Consistent marginals for the spin-1 XX chain with a three-spin term

Each site n ∈ ℤ has a spin Sₙ of length 1 (ħ = 1), and

H = Σₙ [SˣₙSˣₙ₊₁ + SʸₙSʸₙ₊₁ + SˣₙSᶻₙ₊₁Sˣₙ₊₂ + SʸₙSᶻₙ₊₁Sʸₙ₊₂].

Bound the ground-state energy per site, e, by requiring a cluster's density matrix to look translation invariant.

Gaps and percentages come from the printed, rounded numbers, unless stated otherwise.

On S₁S₂S₃, sharing each term equally among its copies gives

K = (1/2) (Sˣ₁Sˣ₂ + Sʸ₁Sʸ₂ + Sˣ₂Sˣ₃ + Sʸ₂Sʸ₃) + Sˣ₁Sᶻ₂Sˣ₃ + Sʸ₁Sᶻ₂Sʸ₃,

whose translates add up to H. The lowest sectors of K begin at −1.871 for total Sᶻ = −1 (6 states), −1.581 for 0 (7) and −1.440 for 1 (6). The lowest is a root of 4λ⁴ − 13λ² + 4λ + 4. So e ≥ −1.871 (bounds are verified and rounded outwards). Averaged over translations, the true state has the same reduced density matrix (marginal) on S₁S₂ and S₂S₃, and minimizing ⟨K⟩ under that condition raises the bound to −1.708. To see what matters, each row below requires one more operator to have the same mean on all its copies in the cluster. Each was picked for its gain and simplicity, from up to 13 tried at that step. Any last rows that gained almost nothing are left out.

operator | copies' means in the previous optimal density matrix | e ≥ | part of the full gain so far
(Sᶻₙ)² | 0.50, 0.78, 0.50 | −1.728 | 88%
Sᶻₙ | −0.28, −0.45, −0.28 | −1.708 | 100%

The multipliers of these conditions add terms that cancel between translates. Rounded, they give the certificate

K′ = 0.5 (Sˣ₁Sˣ₂ + Sʸ₁Sʸ₂) + 0.5 (Sˣ₂Sˣ₃ + Sʸ₂Sʸ₃) + Sˣ₁Sᶻ₂Sˣ₃ + Sʸ₁Sᶻ₂Sʸ₃ − 0.3 (Sᶻ₁)² + 0.6 (Sᶻ₂)² − 0.3 (Sᶻ₃)² + 0.1 Sᶻ₁ − 0.2 Sᶻ₂ + 0.1 Sᶻ₃.

On |1, −1, −1⟩, |0, 0, −1⟩, |0, −1, 0⟩, |−1, 1, −1⟩, |−1, 0, 0⟩, |−1, −1, 1⟩ the matrix is [[0.2, 0.5, −1, 0, 0, 0], [0.5, −0.4, 0.5, 0.5, 0, 0], [−1, 0.5, 0.8, 0, 0.5, −1], [0, 0.5, 0, −0.4, 0.5, 0], [0, 0, 0.5, 0.5, −0.4, 0.5], [0, 0, −1, 0, 0.5, 0.2]]. The lowest sectors of K′ begin at −1.414 for total Sᶻ = −2, −1.7084 for −1 and −1.371 for 0. So e ≥ −1.709. The last row's −1.708 uses the multipliers before rounding, in a separate certificate.

On S₁…S₄, equal shares give −1.5905, and equal marginals on S₁S₂S₃ and S₂S₃S₄ give −1.4921.

operator | copies' means in the previous optimal density matrix | e ≥ | part of the full gain so far | lost if only this row is dropped (from unrounded values)
Sᶻₙ | −0.04, −0.46, −0.46, −0.04 | −1.5105 | 81% | 23%
(Sᶻₙ)²(Sᶻₙ₊₁)² | 0.316, 0.370, 0.316 | −1.5004 | 92% | 7%
Sᶻₙ(Sᶻₙ₊₁)² | −0.181, −0.139, −0.155 | −1.4976 | 94% | 2%
(Sᶻₙ)²Sᶻₙ₊₁Sᶻₙ₊₂ | −0.074, −0.047 | −1.4953 | 97% | 2%

Rounded, the multipliers of these conditions give

K″ = 0.3 (Sˣ₁Sˣ₂ + Sʸ₁Sʸ₂) + 0.4 (Sˣ₂Sˣ₃ + Sʸ₂Sʸ₃) + 0.3 (Sˣ₃Sˣ₄ + Sʸ₃Sʸ₄) + 0.5 (Sˣ₁Sᶻ₂Sˣ₃ + Sʸ₁Sᶻ₂Sʸ₃) + 0.5 (Sˣ₂Sᶻ₃Sˣ₄ + Sʸ₂Sᶻ₃Sʸ₄) + 0.2 Sᶻ₁ − 0.1 Sᶻ₂ − 0.2 Sᶻ₃ + 0.1 Sᶻ₄ − 0.2 (Sᶻ₁)²(Sᶻ₂)² + 0.3 (Sᶻ₂)²(Sᶻ₃)² − 0.1 (Sᶻ₃)²(Sᶻ₄)² − 0.1 Sᶻ₁(Sᶻ₂)² − 0.1 Sᶻ₂(Sᶻ₃)² + 0.2 Sᶻ₃(Sᶻ₄)² − 0.2 (Sᶻ₁)²Sᶻ₂Sᶻ₃ + 0.2 (Sᶻ₂)²Sᶻ₃Sᶻ₄.

The lowest sectors of K″ begin at −1.499 for total Sᶻ = −2, −1.5007 for −1 and −1.433 for 0. So e ≥ −1.5007. The last row's −1.4953 uses the multipliers before rounding, and the full −1.4921 uses all the conditions, in separate certificates.

Matrix-product states of bond dimension χ give e ≤ −1.356 (χ = 2), −1.374 (χ = 4), −1.377 (χ = 8) and −1.378 (χ = 32). The best product state found has −1.185, so the correlation energy is about 0.193. The table's three lower bounds impose no condition, equal means for the terms of H, and equal marginals. The gap from the third to −1.378 is given relative to the correlation energy.

cluster | states | no condition | terms of H | marginals | gap | time
S₁S₂S₃ | 27 | −1.871 | −1.871 | −1.708 | 171% | 0.07 s
S₁…S₄ | 81 | −1.5905 | −1.584 | −1.4921 | 59% | 0.5 s
S₁…S₅ | 243 | −1.502 | −1.481 | −1.458 | 41% | 0.3 s

Hence −1.458 ≤ e ≤ −1.378. The lower bound comes from the marginals on S₁…S₅, by a separate certificate that is not printed. On S₁…S₅, operators outside H close 22% of the gap left at −1.481.

uncertified mean | optimum on 3 spins | on 5 | trial state
SˣₙSˣₙ₊₁ + SʸₙSʸₙ₊₁ | −1.061 | −0.948 | −0.971
SˣₙSᶻₙ₊₁Sˣₙ₊₂ + SʸₙSᶻₙ₊₁Sʸₙ₊₂ | −0.647 | −0.509 | −0.407
(Sᶻₙ)² | 0.586 | 0.580 | 0.568
Sᶻₙ | −0.333 | −0.400 | −0.340

The optimum has entropy under 0.01 bits on S₁S₂S₃ but 1.42 on S₁S₂, a drop that no translation-invariant state can have. On S₁…S₅ the drop is 1.3 bits.

With coefficient g on O = SˣₙSᶻₙ₊₁Sˣₙ₊₂ + SʸₙSᶻₙ₊₁Sʸₙ₊₂, equal marginals within S₁…S₅ and freshly optimized trial states with χ ≤ 16 give:

g | e ≥ | e ≤ | product state | gap | ⟨O⟩ at the optimum | in the trial state
0.25 | −1.175 | −1.138 | −1.015 | 30% | −0.264 | −0.173
0.5 | −1.248 | −1.197 | −1.056 | 36% | −0.295 | −0.294
1 | −1.458 | −1.377 | −1.185 | 42% | −0.509 | −0.407
1.5 | −1.714 | −1.593 | −1.344 | 49% | −0.514 | −0.450
2 | −1.971 | −1.824 | −1.516 | 48% | −0.517 | −0.471